The order of levels in a quartic potential in three dimensions

(a) A particle in three dimensions has H = −∇² + V with V = r⁴/2 + 4r³ − r² (ħ²/2m = 1). Let E(n, ℓ) be the level with n radial nodes and angular momentum ℓ ≥ 0. Place E(1, 0) among the nodeless levels E(0, ℓ).
(b) As in (a), with V = 4r⁴ + 4r³ − r².

Bounds are rounded outwards (lower ones down, upper ones up). Percentages come from the rounded numbers as printed.

(a) Sector ℓ = 0. Here ∇²ψ = ψ″ + 2ψ′/r, with weight r². The harmonic potential V₀ = 25r²/4 has levels eₙ = (5/2)(4n + 3). Since
  V − V₀ + 14/5 = r⁴/2 + 4r³ − 29r²/4 + 14/5 = (r − 1)²(r²/2 + 5r + 1) + (5/4)(r − 6/5)² ≥ 0
min–max gives E(1, 0) ≥ 35/2 − 14/5 = 147/10.

Take φ = r² e^(−5r) and the orthogonal χ = (r − 7/10)φ. Matrix elements are taken as (g, Hh) = ∫(g′h′ + Vgh). Averaging over the normalized φ², ⟨rⁿ⁺¹⟩/⟨rⁿ⟩ = (n + 7)/10, so ⟨1/r²⟩ = 10/3, ⟨1/r⟩ = 5/3, ⟨r⟩ = 7/10, ⟨r²⟩ = 14/25, ⟨r³⟩ = 63/125, ⟨r⁴⟩ = 63/125, ⟨r⁵⟩ = 693/1250 and ⟨r⁶⟩ = 2079/3125. Then
  (φ, Hφ) = ⟨r⁴/2 + 4r³ − r² + 25 − 20/r + 4/r²⟩ = 63/250 + 252/125 − 14/25 + 25 − 100/3 + 40/3 = 1677/250
  (φ, Hχ) = ⟨r⁵/2 + 73r⁴/20 − 19r³/5 + 7r²/10 + 25r − 85/2 + 20/r − 14/(5r²)⟩ = 693/2500 + 4599/2500 − 1197/625 + 49/125 + 35/2 − 85/2 + 100/3 − 28/3 = −254/625
  (χ, Hχ) = ⟨r⁶/2 + 33r⁵/10 − 1271r⁴/200 + 84r³/25 + 2451r²/100 − 65r + 225/4 − 91/(5r) + 49/(25r²)⟩ = 2079/6250 + 22869/12500 − 80073/25000 + 5292/3125 + 17157/1250 − 91/2 + 225/4 − 91/3 + 98/15 = 33207/25000
  ‖χ‖² = ⟨r² − 7r/5 + 49/100⟩ = 14/25 − 49/50 + 49/100 = 7/100
The Ritz values solve (E − 1677/250)(E − 33207/1750) = 258064/109375, so E(0, 0) ≤ 22473/1750 − √((5367/875)² + 258064/109375) < 6.52 and E(1, 0) ≤ 22473/1750 + √((5367/875)² + 258064/109375) < 19.17.

Sector ℓ = 1, where ψ = rf(r) times a harmonic and the weight is r⁴. The state f = e^(−a²r²/2) has ⟨rⁿ⁺²⟩/⟨rⁿ⟩ = (n + 5)/(2a²) and ⟨r⟩ = 8/(3√π·a), and kinetic energy 5a²/2. So ⟨H⟩ = 5a²/2 + 35/(8a⁴) + 32/(√π·a³) − 5/(2a²), which has a minimum near a = 1.63, and a = 5/3 gives E(0, 1) ≤ 125/18 + 567/1000 + 864/(125√π) − 9/10 < 10.52.

Sector ℓ = 3, where ψ = r³f(r) times a harmonic and the weight is r⁸. Here H ≥ inf U with U = V + div W − W² and div W = W′ + 8W/r. For W = 3r,
  div W = 27 and W² = 9r²
  U = r⁴/2 + 4r³ − 10r² + 27
  U − 101/5 = r⁴/2 + 4r³ − 10r² + 34/5 = r(r − 4/3)²(r/2 + 16/3) + (10/3)(r − 64/45)² + 14/243 ≥ 0
so E(0, 3) ≥ 101/5 = 20.2.

So E(0, 1) < E(1, 0) < E(0, 3), with 14.70 ≤ E(1, 0) ≤ 19.17, a width of 41% of its numerical height above E(0, 0). These bounds don't place E(0, 2). Numerically (uncertified), E(1, 0) ≈ 16.511, E(0, 0) ≈ 5.694, E(0, 1) ≈ 10.445, E(0, 2) ≈ 15.668 and E(0, 3) ≈ 21.259.

(b) Sector ℓ = 0. Here ∇²ψ = ψ″ + 2ψ′/r, with weight r². Let ξ = P exp(−∫W dr) have one node. States that vanish at ξ's node form a subspace of codimension one, on which Barta's argument works on each side, so E(1, 0) ≥ inf U with U = Hξ/ξ = V + div W − W² + (2WP′ − ∇²P)/P and div W = W′ + 2W/r. W is chosen to cancel the pole, and primes mean d/dr. Take P = r − 2/3 and W = 13r/3 − 25/18. Then
  2WP′ − ∇²P = 26r/3 − 25/9 − 2/r = (26/3 + 3/r)(r − 2/3)
  V + div W − W² = 4r⁴ + 4r³ − 178r²/9 + 325r/27 + 3587/324 − 25/(9r)
  U = 4r⁴ + 4r³ − 178r²/9 + 325r/27 + 6395/324 + 2/(9r)
  r(U − 161/8) = 4r⁵ + 4r⁴ − 178r³/9 + 325r²/27 − 251r/648 + 2/9 = (r − 1)²(4r³ + 3865r²/324 + 37r/648 + 2/9) + 23r⁴/324 + 5r³/216 ≥ 0
so E(1, 0) ≥ 161/8 > 20.12.

Take φ = r² e^(−5r) and the orthogonal χ = (r − 7/10)φ. Averaging over the normalized φ², ⟨rⁿ⁺¹⟩/⟨rⁿ⟩ = (n + 7)/10, so ⟨1/r²⟩ = 10/3, ⟨1/r⟩ = 5/3, ⟨r⟩ = 7/10, ⟨r²⟩ = 14/25, ⟨r³⟩ = 63/125, ⟨r⁴⟩ = 63/125, ⟨r⁵⟩ = 693/1250 and ⟨r⁶⟩ = 2079/3125. Then
  (φ, Hφ) = ⟨4r⁴ + 4r³ − r² + 25 − 20/r + 4/r²⟩ = 252/125 + 252/125 − 14/25 + 25 − 100/3 + 40/3 = 1059/125
  (φ, Hχ) = ⟨4r⁵ + 6r⁴/5 − 19r³/5 + 7r²/10 + 25r − 85/2 + 20/r − 14/(5r²)⟩ = 1386/625 + 378/625 − 1197/625 + 49/125 + 35/2 − 85/2 + 100/3 − 28/3 = 187/625
  (χ, Hχ) = ⟨4r⁶ − 8r⁵/5 − 116r⁴/25 + 84r³/25 + 2451r²/100 − 65r + 225/4 − 91/(5r) + 49/(25r²)⟩ = 8316/3125 − 2772/3125 − 7308/3125 + 5292/3125 + 17157/1250 − 91/2 + 225/4 − 91/3 + 98/15 = 22557/12500
  ‖χ‖² = ⟨r² − 7r/5 + 49/100⟩ = 14/25 − 49/50 + 49/100 = 7/100
The Ritz values solve (E − 1059/125)(E − 22557/875) = 139876/109375, so E(0, 0) ≤ 2997/175 − √((7572/875)² + 139876/109375) < 8.40 and E(1, 0) ≤ 2997/175 + √((7572/875)² + 139876/109375) < 25.86.

Sector ℓ = 1, where ψ = rf(r) times a harmonic and the weight is r⁴. The state f = e^(−a²r²/2) has ⟨rⁿ⁺²⟩/⟨rⁿ⟩ = (n + 5)/(2a²) and ⟨r⟩ = 8/(3√π·a), and kinetic energy 5a²/2. So ⟨H⟩ = 5a²/2 + 35/a⁴ + 32/(√π·a³) − 5/(2a²), which has a minimum near a = 1.89, and a = 9/5 gives E(0, 1) ≤ 81/10 + 21875/6561 + 4000/(729√π) − 125/162 < 13.76.

Sector ℓ = 3, where ψ = r³f(r) times a harmonic and the weight is r⁸. Here H ≥ inf U with U = V + div W − W² and div W = W′ + 8W/r. For W = 4r,
  div W = 36 and W² = 16r²
  U = 4r⁴ + 4r³ − 17r² + 36
  U − 53/2 = 4r⁴ + 4r³ − 17r² + 19/2 = (r − 9/8)²(4r² + 13r + 111/16) + (1/4)(r − 27/16)² + 1/128 ≥ 0
so E(0, 3) ≥ 53/2 = 26.5.

So E(0, 1) < E(1, 0) < E(0, 3), with 20.12 ≤ E(1, 0) ≤ 25.86, a width of 39% of its numerical height above E(0, 0). These bounds don't place E(0, 2). Numerically (uncertified), E(1, 0) ≈ 21.868, E(0, 0) ≈ 7.305, E(0, 1) ≈ 13.556, E(0, 2) ≈ 20.531 and E(0, 3) ≈ 28.089.